7 repelling beads joined by 11 springs

Classical beads a to g move in three dimensions. Each of the springs ab, ac, ae, af, ag, bc, bg, cd, cf, cg, de has the energy r²/2, and each of the 21 pairs of beads adds 1/r², r being their distance. Springs can cross. Enclose the lowest energy E₀.

Bounds are rounded outwards (lower ones down, upper ones up), the best c down, and energies in other dimensions up. Unless stated otherwise, gaps come from the printed bounds, and shares of the gap are rounded so that they add up.

For any w > 0, 1/r² ≥ m(w) − wr²/2 with m = √(2w), and equality at w = 2/r⁴. Giving each pair a weight w leaves Σ m(w) plus a quadratic form in the positions, with the matrix Ω = L − L(w), where L is the springs' graph Laplacian and L(w) that of the weights. So Ω ⪰ 0 proves E₀ ≥ Σ m(w).

Equal weights. The degrees are 5, 3, 5, 2, 2, 2, 3, and det(λ − L) = λ(λ − 2)(λ − 4)(λ² − 7λ + 7)(λ² − 9λ + 17). Its lowest nonzero root, 1.2087, must cover the eigenvalue 7w of L(w), so w = 0.1726 (rounded down) and E₀ ≥ 12.33.

Paths. There are 11, 10 pairs at graph distances D = 1, 2. Try w = c/D⁴. By Cauchy–Schwarz a pair's r² is at most D times the sum of r² along a shortest path, so it loads each spring there by c/D³, shared equally among such paths. The loads, divided by c, are
ae cd: 1 + 4/8 = 1.5
af cf: 1 + 2/8 = 1.25
ab ag bc cg: 1 + (3/2)/8 = 1.1875
ac de: 1 + 1/8 = 1.125
bg: 1
Loads up to 1 keep Ω ⪰ 0, so c ≈ 0.6667. The unrounded c gives m ≈ 1.1547, 0.2887 and E₀ ≥ 15.58. Testing Ω directly allows c = 0.7695, for 16.74.

Free weights. E is convex in the Gram matrix of the beads, so its minimum in 6 dimensions is easy to find, and its unrounded distances give the best w, here rounded down.
pairs | D | r | w | m | r in 3D
ab ag bc cg | 1 | 1.273 | 0.76 | 1.2329 | 1.28–1.29
ac | 1 | 1.140 | 1.18 | 1.5362 | 1.13
ae cd | 1 | 1.399 | 0.522 | 1.0218 | 1.40
af cf | 1 | 1.307 | 0.686 | 1.1713 | 1.31
bg | 1 | 1.160 | 1.1 | 1.4832 | 1.13
de | 1 | 1.277 | 0.752 | 1.2264 | 1.28
ad ce | 2 | 1.847 | 0.171 | 0.5848 | 1.85
bd be dg eg | 2 | 2.340 | 0.0666 | 0.3650 | 2.13–2.61
bf fg | 2 | 1.956 | 0.136 | 0.5215 | 1.74–2.27
df ef | 2 | 2.187 | 0.0874 | 0.4181 | 2.09
Ω has the diagonal 0.921, 0.111, 0.921, 0.334, 0.334, 0.181, 0.111, and exact elimination finds only the positive pivots 0.921, 0.05, 0.113, 0.007, 0.001, 0.002. So E₀ ≥ 18.072. Weights of 14 digits (<0.01 s) give 18.088, and with the best of 150 descents in 3D,
18.088 ≤ E₀ ≤ 18.166.

Relative to the upper bound, the gap is 32% with equal weights, 14% with paths, 7.8% with the best c and 0.43% with free weights. The relaxed optimum spans 4 dimensions (numerically), with Σx² = 4.85, 2.16, 1.46, 0.673 along its principal axes. The trial has Σx² = 5.19, 2.58, 1.46. Of the gap, from unrounded values, 1.5% is the quadratic form Ω, and the tangents lose 98.5%, led by the rows of bf (49.9%), bd (40.1%) and df (4.6%). The best energies found in 1D (28.114) and in 2D (19.245) obey the same bound.